Second-order bounds on the dipole moment μ_z of SnF₂

SnF₂ lies in the yz plane, with z pointing from Sn along the bisector of its two equal bonds. It has Sn–F = 1.96 Å and ∠FSnF = 96°. Ĥ is the Coulomb Hamiltonian of 10 electrons (30 more are frozen) in 9 orbitals: 8a₁² 3b₁² 2a₂² 6b₂² 9a₁² of Hartree–Fock (RHF) in def2-TZVP (whose core potential replaces a further 28 electrons, not counted in the labels), and the span of their 4 most occupied MP2 natural virtuals. Its rounded integrals define a finite-basis problem, not the continuum one. Energies are in Eh, with totals counted from E(RHF) = −412.405 Eh. The Fock levels are 8a₁ −0.603, 3b₁ −0.597, 2a₂ −0.584, 6b₂ −0.577, 9a₁ −0.420, 4b₁ 0.514, 7b₂ 0.680, 10a₁ 0.815 and 3a₂ 1.245. Percentages are uncertified weights of vectors in excitations i → a of the RHF determinant (only the largest are listed).

ψ is the lowest of 1368 ¹A₁ states (in C₂v), and A is the dipole moment μ_z, Σqz over all charges q, about the centre of nuclear charge (in D). Operators are projected on these states. Enclose ⟨A⟩ in ψ with a width quadratic in the error of the trial states φ: the normalized Møller–Plesset wavefunctions through a given order. A sharp floor under the second level may be used. Bounds are rounded outwards. Widths are taken from the printed bounds; other table entries, intermediate steps and diagnostics use unrounded values.

As exceptions, shares of the width and ratios quoted in the text come from the printed numbers. The bound s on the sine of φ's angle to ψ is rounded up.

The one-electron matrix of A has the rounded eigenvalues −4.62, −4.57, −4.56, −4.48, −4.27, −4.07, −1.17, −0.38, 3.48, and the frozen electrons add 25.33. Filling the unrounded ones from either end with 5 pairs gives A₋ = −19.7 ≤ A ≤ A₊ = 12.6. The second ¹A₁ level (74% 3b₁ → 4b₁), rounded down, is β = 0.714. A verified Cholesky factorization of Ĥ − β plus a rank-one term proves that only ψ lies below it (this step needs the whole matrix, and is not timed below). Let E and a be the means in φ, r = (Ĥ − E)φ, σ = ‖r‖ and f = (A − a)φ. By Temple and Eckart, the sine of φ's angle to ψ is at most s = σ/√(σ² + (β − E)²).

For x ⊥ φ, subtracting [Ĥ, |x⟩⟨φ| − |φ⟩⟨x|] from A leaves ⟨A⟩ unchanged since ψ is an eigenstate (the hypervirial theorem). In φ, the mean becomes a′ = a − 2⟨r, x⟩ and the spread ρ = ‖f − Kx‖, where K is Ĥ − E projected off φ. Splitting ψ along and across φ then puts ⟨A⟩ between a′ ∓ 2sρ + s²(A∓ − a′ ∓ 2σ‖x‖), and solving Kx ≈ f removes the term linear in s.

Order 3 has E = −0.0763 and σ = 0.008675, so s = 0.008675/√(0.008675² + 0.7903²) ≈ 0.0110. It has a = −4.08234, ‖f‖ = 2.423 and ⟨r, f⟩ = −0.000959. On f, K has mean 1.0951 and root mean square 1.1573, so the best multiple is x = (1.0951/1.1573²) f = 0.818 f, with ρ = 2.423×√(1 − (1.0951/1.1573)²) ≈ 0.78. With x minimizing ρ among m vectors f, Kf, …:
m | ms | ρ | ‖x‖ | a′ | 2sρ | lower | upper
0 | – | 2.42 | 0 | −4.08234 | 0.0532 | −4.14 | −4.02
1 | 4 | 0.783 | 1.98 | −4.08077 | 0.0172 | −4.100 | −4.061
2 | 10 | 0.264 | 2.33 | −4.08050 | 0.00580 | −4.089 | −4.072
4 | 16 | 0.0800 | 2.39 | −4.08068 | 0.00176 | −4.0844 | −4.0769
8 | 23 | 0.00999 | 2.40 | −4.08057 | 0.000219 | −4.0827 | −4.0783
16 | 35 | 5.48×10⁻⁵ | 2.40 | −4.08056 | 1.20×10⁻⁶ | −4.0825 | −4.0785

At m = 8 the bounds are −4.08057 − 0.000219 − 0.000120×(15.62 + 0.042) and −4.08057 + 0.000219 + 0.000120×(16.68 + 0.042). The two terms in ρ are then 10% of the width, against 89% at m = 0. The last x is 70% 9a₁ → 10a₁ and 22% 3b₁ → 4b₁, and its largest contributions to a′ − a are 0.0021 (3b₁ → 4b₁), −0.00046 (9a₁ → 10a₁) and 0.00042 (3b₁ 2a₂ → 4b₁ 3a₂).

Diagonalization gives −4.080531, from which these errors are counted. Each row uses the first m within 15% of its best width, and the last column divides its width by 0.148, the distance from RHF's −4.229 to the uncertified true −4.081 (A₋ or A₊ marks a bound no better than that):
φ | dimension | σ | s | error of a | of the last a′ | width at m = 0 | m used | lower | upper | relative width
RHF | 1 | 0.437 | 0.522 | −0.15 | −0.085 | 14 | 2 | −10 | 2 | 81
order 1 | 66 | 0.118 | 0.149 | −0.070 | −0.0053 | 2.3 | 4 | −4.48 | −3.67 | 5.5
order 2 | 717 | 0.0285 | 0.0361 | −0.0053 | −0.00038 | 0.39 | 8 | −4.103 | −4.058 | 0.30
order 3 | 1322 | 0.00867 | 0.0110 | −0.0018 | −3.1×10⁻⁵ | 0.12 | 8 | −4.0827 | −4.0783 | 0.030
order 4 | 1368 | 0.00292 | 0.00370 | −7.9×10⁻⁵ | −3.1×10⁻⁶ | 0.037 | 16 | −4.08075 | −4.08030 | 0.0030
order 6 | 1368 | 0.000549 | 0.000695 | −6.3×10⁻⁷ | −6.3×10⁻⁸ | 0.0069 | 16 | −4.080539 | −4.080522 | 0.00011

From order 1 to order 6, s falls 210-fold, the plain width 330-fold and the corrected one 48000-fold. The RHF value, −4.2288838, is first excluded by order 2, and order 6 proves that correlation in this space raises ⟨A⟩ by 0.148344 to 0.148362 D. ⟨A⟩ is negative, as order 1 is the first to prove. Of the uncertified shift, 0.148, changes of occupation (chiefly 3b₁ −0.016, 2a₂ −0.018, 6b₂ −0.015, 4b₁ +0.021 and 10a₁ +0.017) supply 0.102. The other 0.046 is off-diagonal, A_pq times the density matrix, with its largest terms from 3b₁–4b₁ (2×0.726×0.0239 ≈ 0.035) and 8a₁–10a₁ (2×0.277×0.0155 ≈ 0.0086).